The transverse-field Ising model on a 10-site fragment of the body-centred cubic lattice, at Γ = 4

With Pauli matrices on 10 sites, H = C − Γ Σ Xᵢ and C = Σ J ZᵢZⱼ over 13 bonds:
J = 1 on 1–2, 1–3, 2–6, 2–7, 3–6, 3–7, 3–8, 4–8, 4–9, 5–8, 5–9, 8–10, 9–10
Bound the lowest energy E₀.

Bounds are rounded outwards (lower ones down, upper ones up), and the values g(b) are rounded down before they are summed. Errors come from the printed bounds.

C is least, −13, in 2 configurations, such as {1,6,7,8,9} down. So −13 − 10×4 = −53 ≤ E₀ ≤ −40, the energy with every X = 1. Give each site half of its bonds' energy, of size at most ½Σ|J|. Xᵢ anticommutes with that, so E₀ ≥ −6×√(4² + 1²) − 2×√(4² + 1.5²) − 2×√(4² + 2²) ≥ −42.227.

No off-diagonal element is positive, so E₀ ≥ min Hψ/ψ over configurations, for any ψ > 0 (Barta). Take ψ = r^(C/2) with r = 0.885. If flipping site i raises C by 2bᵢ, then Hψ/ψ = Σ g(bᵢ) with g(b) = −b/2 − 4×0.885ᵇ, which is at least −4.454 at b = 4, −4.273 at 3, −4.133 at 2, −4.04 at 1, −4 at 0, −4.02 at −1, −4.108 at −2, −4.271 at −3, −4.521 at −4. The worst configuration at each value of C:
C | configurations | down spins of the worst | Hψ/ψ
−13 | 2 | {1,6,7,8,9} | 2g(4) + 2g(3) + 6g(2) ≥ −42.252
−11 | 2 | {2,3,8,9} | 2g(3) + 8g(2) ≥ −41.61
−9 | 12 | {2,3,4,5} | g(4) + g(3) + 6g(2) + g(1) + g(−2) ≥ −41.673
−7 | 44 | {1,6,7,8} | 2g(4) + g(3) + 3g(2) + 3g(0) + g(−3) ≥ −41.851
−5 | 62 | {1,6,7,9} | 2g(3) + 4g(2) + 3g(0) + g(−4) ≥ −41.599
−3 | 126 | {1,4,6,7} | g(3) + 5g(2) + g(−1) + 3g(−2) ≥ −41.282
−1 | 264 | {2,3} | g(4) + g(3) + 3g(2) + 4g(−2) + g(−3) ≥ −41.829
1 | 264 | {1,6,7} | g(3) + 4g(2) + 3g(−2) + g(−3) + g(−4) ≥ −41.921
3 | 126 | {2,4} | g(3) + g(2) + 3g(0) + g(−1) + 3g(−2) + g(−4) ≥ −41.271
5 | 62 | {4,5} | 2g(2) + g(1) + g(0) + 4g(−2) + g(−3) + g(−4) ≥ −41.53
7 | 44 | {2} | g(3) + 3g(0) + 3g(−2) + g(−3) + 2g(−4) ≥ −41.91
9 | 12 | {1} | g(2) + g(−1) + 6g(−2) + g(−3) + g(−4) ≥ −41.593
11 | 2 | {1,2,3,6,7} | 8g(−2) + 2g(−3) ≥ −41.406
13 | 2 | {} | 6g(−2) + 2g(−3) + 2g(−4) ≥ −42.232
So Barta's bound is E₀ ≥ −42.252.

The eigenvector certifies −40.85122 ≤ E₀ ≤ −40.85121. It has mean X ≈ 0.98, and weight ≈ 0.011 on the 2 minima of C. Optimized Barta and Rayleigh bounds, with sizes counted after symmetry, and errors from that upper end relative to the 0.85121 that it gains below −40:
  log ψ ∝ C (1 parameter): −42.242 (163%) and −40.839 (1.4%)
  a weight per bond (3 parameters): −42.196 (158%) and −40.839 (1.4%)
  + ZᵢZⱼ at distance 2 (6 parameters): −40.983 (15%) and −40.85105 (0.019%)
  + all ZᵢZⱼ (10 parameters): −40.898 (5.5%) and −40.85117 (<0.01%)
  + any function of each bᵢ (13 parameters): −40.867 (1.9%) and −40.85120 (<0.01%)
Minimizing ⟨H⟩ subject only to ⟨O†O⟩ ≥ 0 needs no enumeration. It gives −40.867 (1.9%; 33 moments) with O spanned by 1 and single Paulis, −40.867 (1.9%; 50 moments) with bond ZZ too and −40.85131 (0.012%; 186 moments, 0.3 s) with all bond strings.

The two simple lower bounds at other fields, each retuned:
Γ | anticommutation ≥ | r | Barta ≥ | E₀ ≤
0.25 | −13.26 | 0.445 | −13.37 | −13.13
1 | −16.57 | 0.672 | −16.73 | −15.10
3 | −32.90 | 0.8518 | −32.93 | −31.17
10 | −100.92 | 0.9514 | −100.93 | −100.32